Quantum bond vibrations in a C₁₄H₁₂²⁺ skeleton with one six-membered ring and one seven-membered ring

In a Su–Schrieffer–Heeger model without Coulomb terms, 12 π electrons in all, each of spin ½, move on 14 carbon atoms, bonded along 1–2–3–4–5–6–7–8–9–10–11–12–13–14–8, 4–9. The one-electron matrix h has −t on each of the 15 bonds, and each t is the coordinate of its own untruncated oscillator, with the potential (t − 1)²/κ and the quantum ω. In units of an unstrained bond's hopping, κ = 0.4 and ω = 0.2. Enclose the ground energy E, counted from the free oscillators' zero-point energy.

Bounds are rounded outwards (lower ones down, upper ones up), and both terms of a bond's energy are rounded so as to lower it. The tables' gaps come from the printed numbers.

At t = 1, det(x + h) = x¹⁴ − 15x¹² + 86x¹⁰ − 241x⁸ − 2x⁷ + 346x⁶ + 12x⁵ − 239x⁴ − 22x³ + 62x² + 12x − 1. The occupied Hückel levels are −2.359, −1.802, −1.571, −1.313, −1.154, −0.858, which before rounding give −18.112. A Lewis structure that doubles 1–2, 3–4, 5–6, 7–8, 9–10, 11–12, at t = 1.4, gives E ≤ −6·2.4 = −14.4.

At any geometry the electrons' energy is at least −tr|X| − 2μ, with X = h − μ, and tr|X| ≤ tr(A + XA⁻¹X)/2 for every matrix A > 0. That is quadratic in the t's, so H lies above a set of softened harmonic oscillators. For μ = 0 and a diagonal A, each atom adds −A/2. A bond gains −ct², with c the mean of 1/A on its two atoms, and its ground energy is −c/(1 − κc) + (ω/2)(√(1 − κc) − 1).
A = 1.9, as in McClelland's bound, gives E ≥ −14·0.95 − 15(0.6667 + 0.0112) = −23.4685. Better, take A = 1.4 on the one atom with one bond, 1.8 on the ten atoms with two bonds and 2.2 on the three atoms with three bonds:
one bond of type 1–2: c = 40/63, 1 − κc = 47/63, energy −0.8511 − 0.0137
seven bonds of type 2–2: c = 5/9, 1 − κc = 7/9, energy −0.7143 − 0.0119
five bonds of type 2–3: c = 50/99, 1 − κc = 79/99, energy −0.633 − 0.0107
two bonds of type 3–3: c = 5/11, 1 − κc = 9/11, energy −0.5556 − 0.0096
So E ≥ −(1·1.4 + 10·1.8 + 3·2.2)/2 − 1·0.8648 − 7·0.7262 − 5·0.6437 − 2·0.5652 = −23.2971.

From above, relaxing the bonds to t = 1 + κp, with p the bond order, moves the levels to −2.89, −2.25, −1.97, −1.66, −1.43, −1.09, at an elastic cost of 2.227. From the unrounded levels, that determinant gives E ≤ −20.336, and mixing in states with one phonon and one electron–hole pair gives E ≤ −20.402 (20 ms). The unrounded levels' HOMO–LUMO gap goes from 0.794 to 1.017. The tables give upper minus lower bound relative to the upper bound's gain over Hückel, here 2.290. The choice A = |X|, with μ at the Fermi level, makes the inequality exact at one geometry. At the relaxed one its diagonal is 1.24, 1.75, 1.57, 1.96, 1.62, 1.70, 1.62, 1.98, 1.94, 1.65, 1.69, 1.68, 1.69, 1.64. The first two rows are worked above, and each later bound is a separate certificate with a full matrix A.
A | E ≥ | gap
a number | −23.4685 | 134%
by number of bonds | −23.2971 | 126%
|X| with every t ≈ 1.24 | −20.621 | 9.6%
|X| at the relaxed geometry | −20.603 | 8.8%
optimized (30 ms) | −20.597 | 8.5%

At the relaxed geometry the comparison potential touches the true one and is convex, so for classical nuclei that geometry is the global minimum (to 10⁻⁶ in energy). The optimized A leaves frequencies of 0.74, 0.77, 0.79, 0.79, 0.80, 0.81, 0.83, 0.84, 0.84, 0.85, 0.86, 0.87, 0.88, 0.88, 0.89 times ω. Against the determinant it loses 0.261, 2.0% of that in the potential's minimum and 98.0% in zero-point energy, while the phonon admixture gains 0.066. Uncertified:
bonds | Hückel p | relaxed t | mean t in the lower bound
1–2 | 0.78 | 1.32 | 1.31
2–3 | 0.59 | 1.23 | 1.23
3–4 | 0.53 | 1.22 | 1.21
4–5 | 0.59 | 1.24 | 1.23
4–9 | 0.48 | 1.19 | 1.18
5–6 | 0.63 | 1.25 | 1.25
6–7 | 0.70 | 1.28 | 1.28
7–8 | 0.53 | 1.21 | 1.21
8–9 | 0.51 | 1.21 | 1.20
8–14 | 0.56 | 1.22 | 1.22
9–10 | 0.56 | 1.23 | 1.22
10–11 | 0.67 | 1.27 | 1.27
11–12 | 0.62 | 1.25 | 1.24
12–13 | 0.64 | 1.26 | 1.25
13–14 | 0.66 | 1.27 | 1.26

one change | range of relaxed t | E ≥, relaxed A | E ≥, optimized A | E ≤ | gap
ω = 0.03 | as above | −20.377 | −20.377 | −20.347 | 1.3%
ω = 0.3 | as above | −20.736 | −20.724 | −20.430 | 13%
ω = 0.5 | as above | −21.002 | −20.970 | −20.479 | 21%
ω = 1 | as above | −21.667 | −21.555 | −20.574 | 40%
κ = 0.1 | 1.05 to 1.08 | −18.741 | −18.741 | −18.687 | 9.4%
κ = 0.2 | 1.09 to 1.16 | −19.365 | −19.363 | −19.260 | 9.0%
κ = 0.3 | 1.14 to 1.24 | −19.986 | −19.982 | −19.831 | 8.8%
κ = 1.2 | 1.53 to 2.00 | −25.494 | −25.447 | −24.942 | 7.4%
κ = 1.5 | 1.64 to 2.27 | unstable | −27.253 | −26.640 | 7.2%